A donor in a flat parabolic dot

The confinement has ω_x = 1 and ω_y = 4. In effective atomic units and without spin, H = ½p² + ½x² + 8y² − 1/r. Enclose E, the lowest level with odd parity under x → −x and odd parity under y → −y, in the 2D continuum.

Bounds, including intermediate ones, are rounded outwards (lower ones down, upper ones up). Gaps and percentages come from the printed numbers.

Expanded, H = H₀ − 1/r with H₀ = ½p² + ½x² + 8y². Its normal modes have Ω = 1 along x, with one quantum of 1 for the odd parity; Ω = 4 along y, with one quantum of 4 for the odd parity. So its spectrum in the sector starts at E₀ = 7.5.

Dropping the harmonic terms leaves the Coulomb level n = 5/2, so E ≥ −2/25. Giving 0.07p² to the attraction puts its level n = 5/2 at −0.08/0.14. Then H₀ − 0.07p² starts at 7.5·√0.86 ≥ 6.9552. Together, E ≥ 6.3837. From above, the trial function r² e^(−λr) with n, abs(m) = 5/2, 2 has ⟨H⟩ = 0.5λ² − 0.4λ + 44.625/λ², and λ = 3.2 gives E ≤ 8.1980.

To prove E ≥ ε, show that H − ε has no negative eigenvalue. For a share t of the kinetic energy, write H − ε = [t(p² + λ²)/2 − 1/r] + W. The bracket is diagonal in the Sturmians, which are Coulomb functions with the common exponent λ and ⟨1/r⟩ = 1. Its entries are tλn − 1, with n = radial nodes + |m| + ½, so only the first few are negative. If W ≥ 0, then W ≥ WP(PWP)⁻¹PW for any projector P (Aronszajn), and with P on a few Sturmians that leaves a finite matrix. For one function φ, with w = ⟨s, Wφ⟩ on each Sturmian s, the determinant changes sign, so that one negative eigenvalue is lifted, if ⟨φ, Wφ⟩ + Σw²/(tλn − 1) < 0. Sturmians left out of a table have w = 0.

Take t = 0.101, λ = 3.5 and ε = 6.492. Then H₀ − 0.0505p² starts at 7.5·√0.899 ≥ 7.1111. That is at least ε + tλ²/2 = 7.110625, so W ≥ 0. For the single Sturmian φ with n, abs(m) = 5/2, 2,
  Wφ = [7.86625/r − 12.617 + ½x² + 8y²]φ.
The table has each operator's element between s and φ at λ = 1. By scaling, w is their sum with the weights −12.617/3.5 ≈ −3.6049, 0.5/3.5³ ≈ 0.011662 and 8/3.5³ ≈ 0.18659, plus 7.86625 for s = φ.
s (n, abs(m)) | overlap | x² | y² | w | tλn − 1 | w²/(tλn − 1)
5/2, 2 | 5/2 | 105/8 | 105/8 | 1.456 | −0.11625 | −18.24
7/2, 2 | −√5/2 | −63√5/8 | −63√5/8 | 0.5394 | 0.23725 | 1.226
9/2, 2 | 0 | 21√15/8 | 21√15/8 | 2.016 | 0.59075 | 6.880
9/2, 4 | 0 | 9√105/8 | −9√105/8 | −2.017 | 0.59075 | 6.887
11/2, 2 | 0 | −3√35/8 | −3√35/8 | −0.4398 | 0.94425 | 0.2048
11/2, 4 | 0 | −3√105/8 | 3√105/8 | 0.6722 | 0.94425 | 0.4785
The last column and ⟨φ, Wφ⟩ = 1.456 add up to −1.1 < 0. That lifts the bracket's only negative entry, so E ≥ 6.492.

Now P takes all Sturmians with n ≤ N. The upper bound is Rayleigh–Ritz's in the same shells, with its own λ, and both are checked in interval arithmetic.
N | functions | λ | t | lower | upper | gap/binding | seconds, given λ
5/2 | 1 | 3.5 | 0.101 | 6.49 | 8.3 | 2.0 | 0.01
7/2 | 2 | 5 | 0.0604 | 6.51 | 7.8 | 1.4 | 0.01
9/2 | 4 | 4 | 0.08 | 6.553 | 6.96 | 0.44 | 0.009
13/2 | 9 | 4 | 0.0783 | 6.573 | 6.664 | 0.099 | 0.01
17/2 | 16 | 5 | 0.05626 | 6.5825 | 6.604 | 0.023 | 0.02
23/2 | 30 | 6 | 0.04201 | 6.58455 | 6.5868 | 0.0025 | 0.02
31/2 | 56 | 6 | 0.042 | 6.584716 | 6.584806 | 9.8e-5 | 0.03
43/2 | 110 | 8 | 0.02558 | 6.5847515 | 6.58475598 | 4.9e-6 | 0.08
59/2 | 210 | 8 | 0.025 | 6.5847558435 | 6.5847558456 | 2.3e-9 | 0.06
The binding energy obeys 0.9152441544 ≤ E₀ − E ≤ 0.9152441565, and relative gaps use its lower end. The earlier lower bounds fall short of the best upper one by 728% (free atom), 22% (shared kinetic energy) and 10% (one-function projection). For a host like InAs (mass 0.023, permittivity 15) the energy unit is 2.78 meV, so this level lies about 2.54 meV below E₀.

Keeping only the lowest angular momenta, at N = 31/2 and the same λ, with t searched afresh:
max abs(m) | its weight in ψ at N = 59/2 (uncertified) | lower | upper
2 | 0.7743 | 6.51 | 7.6
4 | 0.1886 | 6.571 | 6.83
6 | 0.0317 | 6.5826 | 6.639
8 | 0.0047 | 6.5843 | 6.596
10 | 6.4e-4 | 6.58464 | 6.5866

The best Ritz function's moments (uncertified), with the first trial's in brackets, are ⟨1/r⟩ ≈ 0.958 (1.28), ⟨x²⟩ ≈ 1.22 (0.513) and ⟨y²⟩ ≈ 0.365 (0.513).

Other levels, bounded the same way:
sector | level | lower | upper | level − E ≥ | ≤
even in x, even in y | 1 | −1.08937 | −1.08936 | −7.67413 | −7.67411
odd in x, even in y | 1 | 2.39344 | 2.39345 | −4.19132 | −4.19130
even in x, odd in y | 1 | 4.96039 | 4.96040 | −1.62437 | −1.62435

The sector's lowest level of H + gy² is concave in g, and its slope is the mean ⟨y²⟩. So the chords between lower bounds at ±g and E ≤ 6.5847558456 enclose that mean.
g | lower at g | lower at −g | mean ≥ | ≤
0.1 | 6.6211851347 | 6.5481051164 | 0.3642 | 0.3666
0.01 | 6.5884086703 | 6.5811008025 | 0.36528 | 0.36551
0.002 | 6.5854865859 | 6.5840250126 | 0.365370 | 0.365417